Which solvable potential comes closest to a power plus a logarithm?

In the continuum in three dimensions, H = −∇² + V(r) (ħ = 1, mass ½), with V(r) = √r + ln r. With n radial nodes, bound the levels (n = 0, ℓ = 0), (n = 1, ℓ = 0), (n = 1, ℓ = 1) and (n = 2, ℓ = 0) by pointwise comparison with solvable potentials. Errors, in brackets, are relative to the kinetic energy.

Bounds are rounded outwards (lower ones down, upper ones up). Errors and the gap come from the printed numbers.

Let U be V plus the centrifugal term. If U − W ≥ c everywhere, min–max puts each level above c plus W's level, and U − W ≤ c puts it below. Each c is proved in interval arithmetic, for rounded parameters. Only some of the forms tried are listed. On each side the last is the best, leaving aside any that barely improves on a simpler one. Errors are measured from the middle of the node count's interval.

For n = 0, ℓ = 0, U = √r + ln r, and a validated node count gives 2.3172 < E < 2.3173, with a kinetic energy near 0.802.
- The Coulomb form, W = s(s − 1)/r² − b/r, has the level −b²/(2n + 2s)². With s = 1 and b = 1.74: W = −1.74/r and U − W ≥ 2.725, tightest at r ≈ 1.1. Adding −(1.74/2)² ≈ −0.7569 gives E ≥ 1.968 (44%).
- The Pöschl–Teller form, W = α²s(s − 1)/sinh²(αr) − α²b(b + 1) sech²(αr), has the level −α²(b − s − 2n)² if b > s + 2n. With α = 0.63, s = 0.87 and b = 2.13: W = −0.04488939/sinh²(0.63r) − 2.64609261 sech²(0.63r) and U − W ≥ 2.8511, tightest at r ≈ 0.51 and 1.9. Adding −(0.63·1.26)² ≈ −0.63012 gives E ≥ 2.220 (12%).
- From below, the search found no gain from moving s away from 1 in the Coulomb form.
- The oscillator form, W = s(s − 1)/r² + b²r², has the level b(4n + 2s + 1). With s = 1 and b = 0.554: W = 0.306916r² and U − W ≤ 0.9499, tightest at r ≈ 1.6. Adding 0.554·3 ≈ 1.6620 gives E ≤ 2.612 (37%).
- The trigonometric Rosen–Morse form, W = s(s − 1)α²/sin²(αr) − bα cot(αr), has the level −b²/(2n + 2s)² + α²(n + s)² inside a wall at π/α. With α = 0.64, s = 1.29 and b = 1.99: W = 0.15323136/sin²(0.64r) − 1.2736 cot(0.64r) and U − W ≤ 2.3243, tightest at r ≈ 0.59 and 2.2. Adding 0.8256² − (1.99/2.58)² ≈ 0.0867 gives E ≤ 2.411 (12%).
- From above, the search found no gain from moving s away from 1 in the oscillator form.
The gap is 24%. This is how far the two best curves lie from U:
r | 0.37 | 0.8 | 1.4 | 2.3 | 3.4
probability inside r | 2% | 15% | 47% | 85% | 98%
Pöschl–Teller, below | 0.082 | 0.056 | 0.035 | 0.034 | 0.361
trigonometric Rosen–Morse, above | 0.217 | 0.025 | 0.037 | 0.003 | 0.364

For n = 1, ℓ = 0, U = √r + ln r, and a validated node count gives 3.7219 < E < 3.7220, with a kinetic energy near 0.938.
- Coulomb, with s = 1 and b = 3.7: W = −3.7/r and U − W ≥ 3.9526, tightest at r ≈ 2.1. Adding −(3.7/4)² ≈ −0.85563 gives E ≥ 3.096 (67%).
- Pöschl–Teller, with α = 0.37, s = 0.83 and b = 4.66: W = −0.01931659/sinh²(0.37r) − 3.61081964 sech²(0.37r) and U − W ≥ 4.0616, tightest at r ≈ 0.50 and 3.8. Adding −(0.37·1.83)² ≈ −0.4585 gives E ≥ 3.603 (13%).
- Oscillator, with s = 1 and b = 0.277: W = 0.076729r² and U − W ≤ 2.1842, tightest at r ≈ 3.6. Adding 0.277·7 ≈ 1.9390 gives E ≤ 4.124 (43%).
- Trigonometric Rosen–Morse, with α = 0.39, s = 1.51 and b = 3.17: W = 0.11713221/sin²(0.39r) − 1.2363 cot(0.39r) and U − W ≤ 3.2862, tightest at r ≈ 0.67 and 4.1. Adding 0.9789² − (3.17/5.02)² ≈ 0.5595 gives E ≤ 3.846 (13%).

For n = 1, ℓ = 1, U = √r + ln r + 2/r², and a validated node count gives 4.2892 < E < 4.2893, with a kinetic energy near 0.997.
- Coulomb, with s = 2 and b = 5.83: W = 2/r² − 5.83/r and U − W ≥ 4.7727, tightest at r ≈ 3.1. Adding −(5.83/6)² ≈ −0.9441 gives E ≥ 3.828 (46%).
- Pöschl–Teller, with α = 0.24, s = 1.7 and b = 7.09: W = 0.068544/sinh²(0.24r) − 3.30382656 sech²(0.24r) and U − W ≥ 4.9029, tightest at r ≈ 1.3 and 4.9. Adding −(0.24·3.39)² ≈ −0.66194 gives E ≥ 4.240 (4.9%).
- Oscillator, with s = 2 and b = 0.23: W = 2/r² + 0.0529r² and U − W ≤ 2.5551, tightest at r ≈ 4.4. Adding 0.23·9 ≈ 2.0700 gives E ≤ 4.626 (34%).
- Trigonometric Rosen–Morse, with α = 0.27, s = 2.68 and b = 5.57: W = 0.32822496/sin²(0.27r) − 1.5039 cot(0.27r) and U − W ≤ 3.9188, tightest at r ≈ 1.4 and 5.1. Adding 0.9936² − (5.57/7.36)² ≈ 0.4145 gives E ≤ 4.334 (4.5%).

For n = 2, ℓ = 0, U = √r + ln r, and a validated node count gives 4.597 < E < 4.598, with a kinetic energy near 1.03.
- Pöschl–Teller, with α = 0.27, s = 0.81 and b = 7.2: W = −0.01121931/sinh²(0.27r) − 4.304016 sech²(0.27r) and U − W ≥ 4.851, tightest at r ≈ 0.51 and 5.5. Adding −(0.27·2.39)² ≈ −0.416 gives E ≥ 4.43 (16%).
- Oscillator, with s = 1 and b = 0.196: W = 0.038416r² and U − W ≤ 2.891, tightest at r ≈ 5.3. Adding 0.196·11 ≈ 2.156 gives E ≤ 5.05 (44%).
- Trigonometric Rosen–Morse, with α = 0.28, s = 1.78 and b = 4.49: W = 0.10885056/sin²(0.28r) − 1.2572 cot(0.28r) and U − W ≤ 3.994, tightest at r ≈ 0.82 and 6.1. Adding 1.0584² − (4.49/7.56)² ≈ 0.767 gives E ≤ 4.77 (17%).

By these comparisons, the step from (n = 1, ℓ = 1) up to (n = 2, ℓ = 0) is between 0.09 and 0.53, which proves their order.